Casimir bounds for Fe₇Cu as a centred wheel with 7 spokes

Sites 1…7 are Fe³⁺ (s = 5/2); site 8 is Cu²⁺ (s = 1/2). H = Σ J Sᵢ·Sⱼ over 14 bonds (model values, cm⁻¹):
J = 20 on 1–2, 1–7, 1–8, 2–3, 2–8, 3–4, 3–8, 4–5, 4–8, 5–6, 5–8, 6–7, 6–8, 7–8
Bound E₀, the lowest of its 559,872 energies, by splitting H into solvable pieces.

Bounds are rounded outwards (lower ones down, upper ones up). Gaps, the slack and its shares come from the printed numbers.

If H is a sum of pieces, E₀ is at least the sum of their lowest eigenvalues. S(A) sums the spins on the sites A, so S(A)² = Σ s(s+1) + 2Σ Sᵢ·Sⱼ. Two such spins of sizes a and b, coupled to c (written a ⊗ b → c), have S(A)·S(B) = [c(c+1) − a(a+1) − b(b+1)]/2. Images are under the 14 symmetries generated by (2 7)(3 6)(4 5) and (1 2 3 4 5 6 7).

Minimizing each bond, E₀ ≥ −7×20×(5/2)×(5/2 + 1) − 7×20×(1/2)×(5/2 + 1) = −1470. That would need S₁·S(2,7,8) = −2×8.75 − 1.75 = −19.25, below its minimum −16.25.

A star is a site with some of its neighbours. A linear program shares the couplings among stars:
  10 S₈·S(1…7) ≥ −10×(1/2)×(35/2 + 1) = −92.5
  10 S₁·S(2,7,8) ≥ −10×(5/2)×(11/2 + 1) = −162.5 [7 images]
Pairs in several pieces get their full J: 2×10 = 20 on 1–2, 1–8 (and pairs equivalent by symmetry). So E₀ ≥ −92.5 − 7×162.5 = −1230. No weights do better: ⟨Sᵢ·Sⱼ⟩ = −209/28 on 1–2, 1–7, 2–3, 3–4, 4–5, 5–6, 6–7; −37/28 on 1–8, 2–8, 3–8, 4–8, 5–8, 6–8, 7–8 obeys all such inequalities at this energy. But it makes S(1,2,8)² = 18.25 + 2×(−209/28 − 2×37/28) = −55/28, below its minimum 0.75.

Adding triangles:
  5 S₁·S(2,7) ≥ −5×(5/2)×(5 + 1) = −75; likewise S₂·S(1,3), S₃·S(2,4), S₄·S(3,5), S₅·S(4,6), S₆·S(5,7) and S₇·S(1,6)
  5 S(1,2,8)² ≥ 5×(1/2)×(3/2) = 3.75; likewise S(1,7,8)², S(2,3,8)², S(3,4,8)², S(4,5,8)², S(5,6,8)² and S(6,7,8)²
Pairs in several pieces get their full J: 10 + 2×5 = 20 on 1–2; 2×10 = 20 on 1–8 (and pairs equivalent by symmetry). Subtract the squares' s(s+1) terms, 70×8.75 + 35×0.75 = 638.75. So E₀ ≥ −7×75 + 7×3.75 − 638.75 = −1137.5. Bicliques such as S(1,3)·S(2,8) gain nothing.

S(A)², S(B)² and S(A)·S(B) commute, so mixed pieces are solvable too, bonded or not:
  (160/79) S(1…8)² ≥ 0
  −(420/79) S₁·S(3,4,5,6,8) + (210/79) S(3,4,5,6,8)² is least at 5/2 ⊗ 5/2 → 5: −(420/79)×(25/4) + (210/79)×(35/4) = −1575/158 [7 images]
  −(160/79) S₁·S(3,6) + (50/79) S(3,6)² is least at 5/2 ⊗ 4 → 13/2: −(160/79)×10 + (50/79)×20 = −600/79 [7 images]
Pairs in several pieces get their full J: 3×420/79 + 320/79 = 20 on 1–2; 2×420/79 + 320/79 − 2×160/79 − 2×420/79 = 0 on 1–3; 420/79 + 320/79 + 100/79 − 2×420/79 = 0 on 1–4; 4×420/79 + 320/79 − 420/79 = 20 on 1–8 (and pairs equivalent by symmetry). Subtract the squares' s(s+1) terms, (7700/79)×(35/4) + (1630/79)×(3/4) = 137195/158. So E₀ ≥ −7×1575/158 − 7×600/79 − 137195/158 = −78310/79.

Any state's mean energy bounds E₀ from above. A collinear state with 2, 3, 5, 7 down frustrates 1–8, 2–3, 4–8, 6–8 and gives −6×125 − 4×25 + 3×25 + 125 = −650. In a coupled state Sᵢ acts as gᵢS(A) (projection theorem), with g = 1 at first. Joining A to B adds the energy K times the product S(A)·S(B), where K = Σ J gᵢgⱼ over the bonds between them:
  Align S(1,8) to 3: g = 1/6 for s = 1/2 and 5/6 for s = 5/2, inner bonds 20×1.25 = 25.
  Align S(2,4) to 5: g = 1/2.
  Align S(5,7) to 5: g = 1/2.
  S(2,4) with S₃, 5 ⊗ 5/2 → 5/2: product (8.75 − 30 − 8.75)/2 = −15, K = 2×20×(1/2) = 20, energy −300; g scales by (30 − 15)/8.75 = 12/7 and −5/7.
  S(5,7) with S₆, 5 ⊗ 5/2 → 5/2: product (8.75 − 30 − 8.75)/2 = −15, K = 2×20×(1/2) = 20, energy −300; g scales by (30 − 15)/8.75 = 12/7 and −5/7.
  S(1,8) with S(5,6,7), 3 ⊗ 5/2 → 5/2: product (8.75 − 12 − 8.75)/2 = −6, K = 20×(5/6)×(6/7) + 2×20×(1/6)×(6/7) + 20×(−5/7)×(1/6) = 370/21, energy −740/7; g scales by (12 − 6)/8.75 = 24/35 and 11/35.
  S(1,5,6,7,8) with S(2,3,4), 5/2 ⊗ 5/2 → 0: product (0 − 8.75 − 8.75)/2 = −8.75, K = 20×(4/7)×(6/7) + 20×(66/245)×(6/7) + 2×20×(4/35)×(6/7) + 20×(−5/7)×(4/35) = 5728/343, energy −7160/49.
So E₀ ≤ 25 − 2×300 − 740/7 − 7160/49 = −40515/49, with S = 0.

method | certified E₀ | relative gap to −956.60
14 bonds | ≥ −1470.00 | 54%
+ 148 stars | ≥ −1230.00 | 29%
+ 7 triangles | ≥ −1137.50 | 19%
+ 7 bicliques | ≥ −1137.50 | 19%
15 pieces as above | ≥ −991.27 | 3.6%
SDP, ⟨O†O⟩ ≥ 0 for O linear in the spins (4 moments, <0.1 s) | ≥ −1117.50 | 17%
SDP, O quadratic (40 moments, <0.1 s) | ≥ −963.92 | 0.77%
collinear | ≤ −650.00 | 32%
coupled | ≤ −826.83 | 14%
matrix-product state (54 multiplets kept, S = 0, 0.7 s) | ≤ −956.60 | 0

Uncertified ⟨Sᵢ·Sⱼ⟩, averaged over images, in the matrix-product state (coupled state in brackets): −6.73 (−5.80) on 1–2, −0.11 (−0.11) on 1–8. The last split's slack, −956.6 + 991.27 = 34.67, divides among its pieces by how far their means in that state (from unrounded correlations) exceed their minima:
piece | mean | minimum | share with images
−(420/79) S₁·S(3,4,5,6,8) + (210/79) S(3,4,5,6,8)² | −6.9 | −1575/158 | 62%
−(160/79) S₁·S(3,6) + (50/79) S(3,6)² | −5.7 | −600/79 | 38%
(160/79) S(1…8)² | 0 | 0 | 0%